Closed-form bounds for a C₂₄H₁₈ hydrocarbon with four hexagons in the Hubbard model

The molecule is C₂₄H₁₈, with the SMILES C=Cc1cc2cc(C=Cc3ccccc3)ccc2c2ccccc12. Its 24 carbons, numbered in that order, have one π orbital each, and the 27 bonds are 1–2–…–15, 16–17–…–24, 3–24, 5–18, 7–16, 10–15 and 19–24. The Hamiltonian is H = −t Σ hᵢⱼ + U Σ nᵢ↑nᵢ↓, where hᵢⱼ = Σσ (c†ᵢσ cⱼσ + h.c.) hops along a bond. Here t = 1 and U = 2, so energies are in units of t.

We bracket E₀, the lowest energy of this finite lattice model with 24 π electrons, from the bond graph and its spectrum. Working figures are rounded, while bounds come from interval arithmetic.

Bounds are rounded outwards (lower ones down, upper ones up), and working figures to the nearest. Gaps and percentages come from the printed bounds, and a percentage after “at least” is rounded down.

The graph is bipartite, with the 12 atoms 1, 3, 5, 7, 9, 11, 13, 15, 17, 19, 21 and 23 on one sublattice and 12 on the other, so by Lieb's theorem the ground state has spin 0. Its adjacency matrix A has no zero eigenvalues, and the eigenvalues are ±x, where y = x² solves y¹² − 27y¹¹ + 314y¹⁰ − … + 100 = 0. So x = 2.4873, 2.1789, 2.0287, 1.7435, 1.5938, 1.2828, 1.2008, 1 (twice), 0.9003, 0.4923 and 0.4794. Dropping the repulsion gives E₀ ≥ −2Σx ≥ −32.776.

At half filling the repulsion equals Σ(nᵢ − 1)². Shared equally among each atom's bonds, it leaves 27 dimers, whose lowest states are singlets at w/2 − √(w²/4 + 4), with w the mean of 2/degree over the two ends.

degrees | bonds | w | energy ≥
1 and 2 | 1 | 3/2 | −1.3861
2 and 2 | 9 | 1 | −1.5616
2 and 3 | 13 | 5/6 | −1.6263
3 and 3 | 4 | 2/3 | −1.6943

These add up to −43.3596, worse than dropping the repulsion. Give each atom all of its repulsion and half of each hop. Its d neighbours act as one orbital with hopping √d/2, so that star's lowest energy is 0.5 − √(0.25 + d). With one of degree 1, 16 of degree 2 and seven of degree 3, E₀ ≥ −0.6181 − 16×1.0000 − 7×1.3028 = −25.7377.

Langer and Mattis's bound splits H − 12 by spin, into two copies of Tσ + 0.5Σsᵢ(nᵢσ − ½), where Tσ is one spin's hopping and sᵢ = 2nᵢ,−σ − 1 = ±1 is conserved. With s the diagonal matrix of those signs, each is at least −½tr√(A² + 0.25 − 0.5(As + sA)). Changing sign on one sublattice reverses only the last term, so by concavity it can be dropped:
E₀ ≥ 12 − tr√(A² + 0.25) ≈ 12 − 2(2.5371 + 2.2355 + 2.0894 + 1.8138 + 1.6704 + 1.3768 + 1.3007 + 2×1.1180 + 1.0298 + 0.7017 + 0.6927) = −23.3678, and the certified bound is E₀ ≥ −23.368.

From above, the free determinant has double occupancy 1/4 on each atom, so E₀ ≤ 12 − 2Σx ≤ −20.775. A self-consistent unrestricted determinant reaches −20.778, with |n↑ − n↓| = 0.31 (1), 0.21 (2), 0.19 (4), 0.14 (6, 9), 0.13 (3, 8), 0.11 (16), 0.09 (17), 0.08 (7, 18), 0.07 (5, 20, 23), 0.06 (11, 13, 15, 21, 22, 24), 0.05 (19) and 0.04 (10, 12, 14) on the atoms in brackets.

The free determinant Φ can also be mixed with Σ(nᵢ↑ − ½)(nᵢ↓ − ½)Φ. Φ's bond orders pᵢⱼ = (sign A)ᵢⱼ run from 0.425 on 2–3 to 0.899 on 1–2. Before rounding, they have Σp⁴ = 4.580 over all pairs and Σp³ = 6.679 over bonds. By Wick's theorem the new state has norm² v = (24 + 2×4.580)/16 = 2.073, and lies (32.776 + 2×6.679)/(4v) = 5.564 above Φ. This two-state mixture has about −20.776 + 2.782 − √(2.782² + 4v), and gives E₀ ≤ −21.997.

With the two-state mixture, −23.368 ≤ E₀ ≤ −21.997, a gap of 6.2% of that state's binding energy from separate atoms. A matrix-product state of bond dimension 200 reaches −22.403, so at least 29% of that gap is on the upper side. Redoing the closed-form constructions at other U gives:

U | E₀ ≥ | ≤ free determinant | ≤ two-state mixture | gap to the best of these
0.25 | −31.321 | −31.275 | −31.298 | 0.073%
0.5 | −29.953 | −29.775 | −29.867 | 0.29%
1 | −27.468 | −26.775 | −27.125 | 1.3%
3 | −20.171 | −14.775 | −17.130 | 18%
4 | −17.637 | −8.775 | −12.388 | 42%